A correlation in the Ising model with couplings of both signs in a field on the square lattice with two types of bond

The infinite square lattice has sites A and B in each cell (x,y). With a bare letter meaning cell 0, the bonds of type 1 are the translates of A–A(0,1) and A–B; those of type 2 are the translates of A–B(−1,0) and B–B(0,1). Each site has a spin + or −, and δᵢⱼ is 1 for equal spins and 0 otherwise, while uᵢ is 1 for + and 0 for −. The Boltzmann weight has a factor (3/2)^δᵢⱼ for each bond of type 1, (2/5)^δᵢⱼ for each bond of type 2 and (5/3)^uᵢ for each site. Up to a shift of the energy's zero, that is H = −ΣJσᵢσⱼ − hΣσᵢ with βJ₁ = 0.203, βJ₂ = −0.458 and βh = 0.255. Bound ⟨δᵢⱼ⟩ on sites A and B, averaged over the lattice's symmetries, in any periodic Gibbs state.

Bounds are rounded outwards (lower ones down, upper ones up), and the gaps between them come from the printed numbers.

Averaging over lattice symmetries keeps a state Gibbs. In a Gibbs state any finite set of free sites has Boltzmann probabilities given its boundary (the Dobrushin–Lanford–Ruelle equations), but the boundary's distribution is unknown. So any quantity's average lies between its least and greatest conditional mean, and terms that average to zero by symmetry may be added to it first. The tables give these conditional means, with one boundary state for each distinct row of means, and in each ⟨X⟩ is the wanted average.

Let site 0 = A be free, with the boundary 1 = A(0,1), 2 = A(0,−1), 3 = B, 4 = B(−1,0). Take X = δ₀₃, Y = u₀ and V = (u₁ + u₂)/2. By symmetry ⟨Y⟩ = ⟨V⟩.
boundary | odds +:− | X | Y | V | X − (1/3)(Y − V) | X + (1/6)(Y − V)
++++ | 9:4 | 9/13 | 9/13 | 1 | 0.795 | 0.641
+++− | 225:16 | 225/241 | 225/241 | 1 | 0.956 | 667/723
++−+ | 1:1 | 1/2 | 1/2 | 1 | 0.667 | 0.417
++−− | 25:4 | 4/29 | 25/29 | 1 | 16/87 | 0.115
+−++ | 1:1 | 1/2 | 1/2 | 1/2 | 0.500 | 0.500
+−+− | 25:4 | 25/29 | 25/29 | 1/2 | 0.741 | 0.922
+−−+ | 4:9 | 9/13 | 4/13 | 1/2 | 0.756 | 0.660
+−−− | 25:9 | 9/34 | 25/34 | 1/2 | 0.186 | 0.304
−−++ | 4:9 | 4/13 | 4/13 | 0 | 0.205 | 0.359
−−+− | 25:9 | 25/34 | 25/34 | 0 | 0.490 | 0.858
−−−+ | 16:81 | 81/97 | 16/97 | 0 | 0.780 | 0.863
−−−− | 100:81 | 81/181 | 100/181 | 0 | 0.263 | 0.540
X − (1/3)(Y − V) is least at ++−−, so ⟨X⟩ ≥ 16/87. X + (1/6)(Y − V) is greatest at +++−, so ⟨X⟩ ≤ 667/723.

Let sites 0 = A and 1 = B be free, with the boundary 2 = A(0,1), 3 = A(0,−1), 4 = B(−1,0), 5 = A(1,0), 6 = B(0,1), 7 = B(0,−1). Take X = δ₀₁, Y = u₁ and V = u₄. By symmetry ⟨Y⟩ = ⟨V⟩.
boundary | odds ++:+−:−+:−− | X | Y | V | X + (1/4)(Y − V) | X − (1/15)(Y − V)
++++++ | 36:225:16:225 | 261/502 | 26/251 | 1 | 0.296 | 0.580
+++++− | 9:9:4:9 | 18/31 | 13/31 | 1 | 0.435 | 0.619
++++−− | 225:36:100:36 | 261/397 | 325/397 | 1 | 0.612 | 0.670
+++−−− | 5625:144:2500:144 | 0.6857 | 0.9658 | 1 | 0.677 | 0.688
++−+++ | 900:5625:64:900 | 1800/7489 | 964/7489 | 0 | 2041/7489 | 0.232
++−++− | 225:225:16:36 | 261/502 | 241/502 | 0 | 0.640 | 0.488
++−+−− | 5625:900:400:144 | 0.816 | 0.852 | 0 | 1.029 | 0.759
++−−−− | 140625:3600:10000:576 | 0.912 | 0.973 | 0 | 1.155 | 0.847
+−++++ | 16:100:16:225 | 241/357 | 32/357 | 1 | 0.447 | 0.736
+−+++− | 4:4:4:9 | 13/21 | 8/21 | 1 | 0.464 | 0.660
+−++−− | 25:4:25:9 | 34/63 | 50/63 | 1 | 0.488 | 0.553
+−+−−− | 625:16:625:36 | 0.5077 | 625/651 | 1 | 0.498 | 0.510
+−−+++ | 100:625:16:225 | 325/966 | 58/483 | 0 | 0.366 | 0.328
+−−++− | 25:25:4:9 | 34/63 | 29/63 | 0 | 0.655 | 0.509
+−−+−− | 625:100:100:36 | 661/861 | 725/861 | 0 | 0.978 | 0.712
+−−−−− | 15625:400:2500:144 | 0.8447 | 0.9709 | 0 | 1.087 | 0.780
−−++++ | 64:400:144:2025 | 2089/2633 | 208/2633 | 1 | 0.563 | 6752/7899
−−+++− | 16:16:36:81 | 97/149 | 52/149 | 1 | 0.488 | 0.694
−−++−− | 100:16:225:81 | 181/422 | 325/422 | 1 | 0.371 | 0.444
−−+−−− | 2500:64:5625:324 | 0.3317 | 0.9544 | 1 | 0.320 | 0.335
−−−+++ | 400:2500:144:2025 | 0.478 | 0.107 | 0 | 0.505 | 0.471
−−−++− | 100:100:36:81 | 181/317 | 136/317 | 0 | 0.678 | 0.542
−−−+−− | 625:100:225:81 | 0.685 | 0.824 | 0 | 0.891 | 0.630
−−−−−− | 15625:400:5625:324 | 0.7258 | 0.9671 | 0 | 0.968 | 0.661
X + (1/4)(Y − V) is least at ++−+++, so ⟨X⟩ ≥ 2041/7489. X − (1/15)(Y − V) is greatest at −−++++, so ⟨X⟩ ≤ 6752/7899.

Using every such identity gives a linear program for the boundary states' probabilities. Each row below adds one set of free sites, which replaces any that it contains. Gaps are relative to |⟨δᵢⱼ⟩ − 1/2|, the distance from random states, which is 0.094 at the Monte Carlo estimate ⟨δᵢⱼ⟩ ≈ 0.594.
region added | unknowns | ⟨δᵢⱼ⟩ ≥ | ⟨δᵢⱼ⟩ ≤ | gap | time
each single site | 24 | 0.408 | 0.731 | 344% | 0.01 s
A, B | 40 | 0.497 | 0.677 | 191% | <0.01 s
A, A(0,1) | 76 | 0.503 | 0.671 | 179% | 0.02 s
B(−1,0), A | 116 | 0.521 | 0.658 | 146% | 0.03 s
A, B, A(0,1) | 168 | 0.536 | 0.644 | 115% | 0.04 s
B(0,−1), A, B | 296 | 0.545 | 0.641 | 102% | 0.1 s
A, B, A(0,1), B(0,1) | 176 | 0.546 | 0.640 | 100% | 0.04 s
A, B(−1,1), A(0,1), B(0,1), A(0,2) | 280 | 0.558 | 0.631 | 78% | 0.1 s
A, B, B(−1,1), A(0,1), B(0,1), A(0,2) | 512 | 0.570 | 0.620 | 53% | 0.6 s
A, B, A(0,1), B(0,1), A(1,1), A(0,2), B(0,2) | 1,056 | 0.578 | 0.620 | 45% | 4 s

In row 8, the range is [0.357, 0.785] from one region and its own symmetries alone, [0.515, 0.653] with identities between single sites and [0.552, 0.635] with those between pairs. The largest shifts, in total variation, that each neighbour alone can cause in a site's distribution sum to as much as 5/26 + 3×189/442 ≈ 1.48, so Dobrushin's criterion does not apply. With the weight (3/2)^(δᵢⱼ) changed to w^(δᵢⱼ), row 8 gives [0.484, 0.587] at w = 8/7, [0.513, 0.603] at w = 5/4, [0.609, 0.665] at w = 2 and [0.659, 0.712] at w = 3.